Choosing moments to bound the energy of a seven-site cluster with 10 bonds in the attractive Hubbard model

The seven sites have one orbital each, and the 10 bonds are 1–2–3–4–5–6, 1–6, 1–7, 2–6, 2–7 and 5–7. The Hamiltonian is H = −t Σ hᵢⱼ + U Σ nᵢ↑nᵢ↓, where hᵢⱼ = Σσ (c†ᵢσ cⱼσ + h.c.) hops along a bond. Here t = 1 and U = −6, so energies are in units of t.

E₀ is the lowest energy of this finite lattice model with four electrons. Which of nine families of constraints raise a lower bound on it most cheaply?

Bounds are rounded outwards (lower ones down, upper ones up). Unless stated otherwise, gaps and percentages come from the printed numbers.

The one-electron levels are −3.034, −1.176, −0.664, 0, 0.854, 1.723 and 2.296, so four free electrons close a shell below a gap of 0.512, at a total of −8.42. With the interaction, the best determinant found gives E₀ ≤ −14.467, and a Lanczos vector of spin 0 over 441 determinants gives E₀ ≤ −15.349. Their difference, 0.882, serves as the correlation energy.

A ground state makes the matrix ⟨A†B⟩ positive semidefinite for A, B in any list of operators, and has ⟨A†(Σnᵢ − 4)⟩ = 0, so the least ⟨H⟩ under these conditions is a lower bound. The first list has 1, cᵢσ, nᵢ, nᵢ↑nᵢ↓, cᵢ↑cᵢ↓, the spins Sᵢ and their adjoints. Averaging over spin rotations and the symmetry (6↔7) leaves 123 unknown moments, and the bound is −20.420, which up to rounding is the free value plus U for two pairs. No state has the optimal moments found. They make site 4 empty, single and double with probabilities p₀ = 0.491, p₁ = 0.000 and p₂ = 0.509, for which Cauchy–Schwarz limits √(⟨h₃₄⟩² + ⟨h₄₅⟩²) to √(8p₁)(√p₀ + √p₂) = 0.00, yet they have √(1.427² + 1.227²) = 1.88.

At site 1 the equations of motion are
  [c₁↑, H] = −c₂↑ − c₆↑ − c₇↑ − 6n₁↓c₁↑,
  [n₁↓c₁↑, H] = −6n₁↓c₁↑ − (n₁↓c₂↑ − S⁻₁c₂↓ + c†₂↓c₁↑c₁↓) − (n₁↓c₆↑ − S⁻₁c₆↓ + c†₆↓c₁↑c₁↓) − (n₁↓c₇↑ − S⁻₁c₇↓ + c†₇↓c₁↑c₁↓).
They suggest some of these nine candidates, each taken together with adjoints, spin-rotated images and i ↔ j:
- Hubbard operators: nᵢ↓cᵢ↑ on the 7 sites
- bond hops: c†ᵢσ cⱼσ′ on the 10 bonds
- spin-dressed electrons: Sᶻᵢcⱼ↑ + S⁻ᵢcⱼ↓ on the 10 bonds
- pair-dressed holes: c†ⱼ↓cᵢ↑cᵢ↓ on the 10 bonds
- electron triples: cᵢ↑cᵢ↓cⱼ↑ on the 10 bonds
- assisted hops: Σσ (nᵢ,−σ − ½)c†ᵢσ cⱼσ on the 10 bonds
- distant charge dressings: nᵢcₖ↑ on the 10 pairs i, k two bonds apart
- distant pairs: cᵢσ cₖσ′ on the 10 pairs i, k two bonds apart
- three-site density matrices: ρ ⪰ 0 on the 16 connected triples

Each round tries every candidate left. The table gives the share of the remaining gap that it closes, and in brackets the moments that it adds. Of those that close at least 2% and a third of the round's largest share, the best per added moment is kept. A row ends when its family is kept. We stop after six rounds. Figures for sets whose bounds aren't printed use unrounded values.

candidate | round 1 | round 2 | round 3 | round 4 | round 5 | round 6
Hubbard operators | 89% (47)
bond hops | 75% (193) | 0% (179) | 12% (144) | 21% (115) | 8% (115) | 9% (68)
spin-dressed electrons | 59% (178) | 19% (213) | 20% (372) | 30% (458) | 31% (441) | 23% (324)
pair-dressed holes | 0% (161) | 18% (209) | 27% (368)
electron triples | 0% (152) | 0% (138) | 4% (138) | 44% (67)
assisted hops | 63% (380) | 1% (351) | 3% (316) | 1% (259) | 1% (259) | 4% (134)
distant charge dressings | 0% (184) | 24% (214)
distant pairs | 0% (107) | 0% (92) | 0% (78) | 0.1% (50) | <0.1% (50) | 0% (50)
three-site density matrices | 83% (714) | 42% (670) | 38% (636) | 66% (493) | 41% (476)

round | added | moments | largest block | seconds for the kept set | E₀ ≥ | gap/correlation energy
1 | Hubbard operators | 170 | 12 | 0.05 | −15.927 | 66%
2 | distant charge dressings | 384 | 27 | 0.1 | −15.787 | 50%
3 | pair-dressed holes | 752 | 41 | 0.7 | −15.669 | 36%
4 | electron triples | 819 | 41 | 0.7 | −15.528 | 20%
5 | three-site density matrices | 1295 | 41 | 2.4 | −15.454 | 12%
6 | bond hops | 1363 | 41 | 2.5 | −15.445 | 11%

The electron triples work together with the pair-dressed holes: they raise the bound by 0.016 in round 3, but by 0.141 in round 4. Once the Hubbard operators are in, the gain from three-site density matrices falls from 4.222 to 0.241. Leaving one family out of the final set multiplies its gap by 2.5 (Hubbard operators), 1.38 (distant charge dressings), 2.3 (pair-dressed holes), 1.04 (electron triples), 1.72 (three-site density matrices) and 1.09 (bond hops).

Here are some uncertified moments of the optima found, beside the symmetry-averaged trial state's. Spin correlations are left out where the energy needn't fix them yet.

moment | round 1 | round 2 | round 6 | trial state
⟨n₁⟩ | 0.562 | 0.549 | 0.576 | 0.587
⟨n₂⟩ | 0.754 | 0.784 | 0.741 | 0.751
⟨n₃⟩ | 0.470 | 0.426 | 0.409 | 0.374
⟨n₄⟩ | 0.657 | 0.662 | 0.817 | 0.900
⟨n₅⟩ | 0.676 | 0.669 | 0.717 | 0.702
⟨n₆⟩ | 0.441 | 0.455 | 0.370 | 0.343
⟨n₁↑n₁↓⟩ | 0.206 | 0.199 | 0.208 | 0.211
⟨n₂↑n₂↓⟩ | 0.289 | 0.308 | 0.279 | 0.280
⟨n₃↑n₃↓⟩ | 0.192 | 0.172 | 0.167 | 0.153
⟨n₄↑n₄↓⟩ | 0.285 | 0.289 | 0.358 | 0.398
⟨n₅↑n₅↓⟩ | 0.282 | 0.281 | 0.301 | 0.297
⟨n₆↑n₆↓⟩ | 0.154 | 0.165 | 0.122 | 0.109
⟨h₁₂⟩ | 0.846 | 0.854 | 0.897 | 0.937
⟨h₁₆⟩ | 0.669 | 0.650 | 0.619 | 0.620
⟨h₂₃⟩ | 0.566 | 0.533 | 0.423 | 0.353
⟨h₂₆⟩ | 0.687 | 0.665 | 0.649 | 0.669
⟨h₃₄⟩ | 0.633 | 0.594 | 0.597 | 0.598
⟨h₄₅⟩ | 0.714 | 0.708 | 0.778 | 0.807
⟨h₅₆⟩ | 0.541 | 0.495 | 0.433 | 0.369
⟨S₁·S₂⟩ | – | – | −0.052 | −0.055
⟨S₁·S₆⟩ | – | – | −0.032 | −0.031
⟨S₂·S₃⟩ | – | – | −0.019 | −0.014
⟨S₂·S₆⟩ | – | – | −0.032 | −0.034
⟨S₃·S₄⟩ | – | – | −0.031 | −0.031
⟨S₄·S₅⟩ | – | – | −0.041 | −0.042

With the multipliers checked in interval arithmetic, the families kept give −15.445 ≤ E₀ ≤ −15.349. For other values of U, here is the bracket with the first list and Hubbard operators, and the share of it that one more family closes.

U | −8 | −2 | 1 | 2 | 4 | 8 | 16
E₀ ≤ | −18.621 | −10.081 | −7.861 | −7.444 | −6.894 | −6.450 | −6.083
E₀ ≥ | −19.176 | −10.341 | −7.980 | −7.792 | −7.582 | −7.343 | −7.136
bond hops | 0% | 1% | 19% | 16% | 11% | 14% | 18%
spin-dressed electrons | 15% | 37% | 76% | 73% | 65% | 68% | 68%
pair-dressed holes | 17% | 18% | 30% | 21% | 14% | 11% | 7%
electron triples | 0% | 0% | 0% | 0% | 0% | 0% | 0%
assisted hops | 1% | 0.4% | 11% | 19% | 24% | 36% | 46%
distant charge dressings | 19% | 36% | 36% | 26% | 20% | 18% | 14%
distant pairs | 0% | 0% | 0% | 0.2% | 2% | 3% | 2%
three-site density matrices | 43% | 42% | 65% | 64% | 57% | 60% | 61%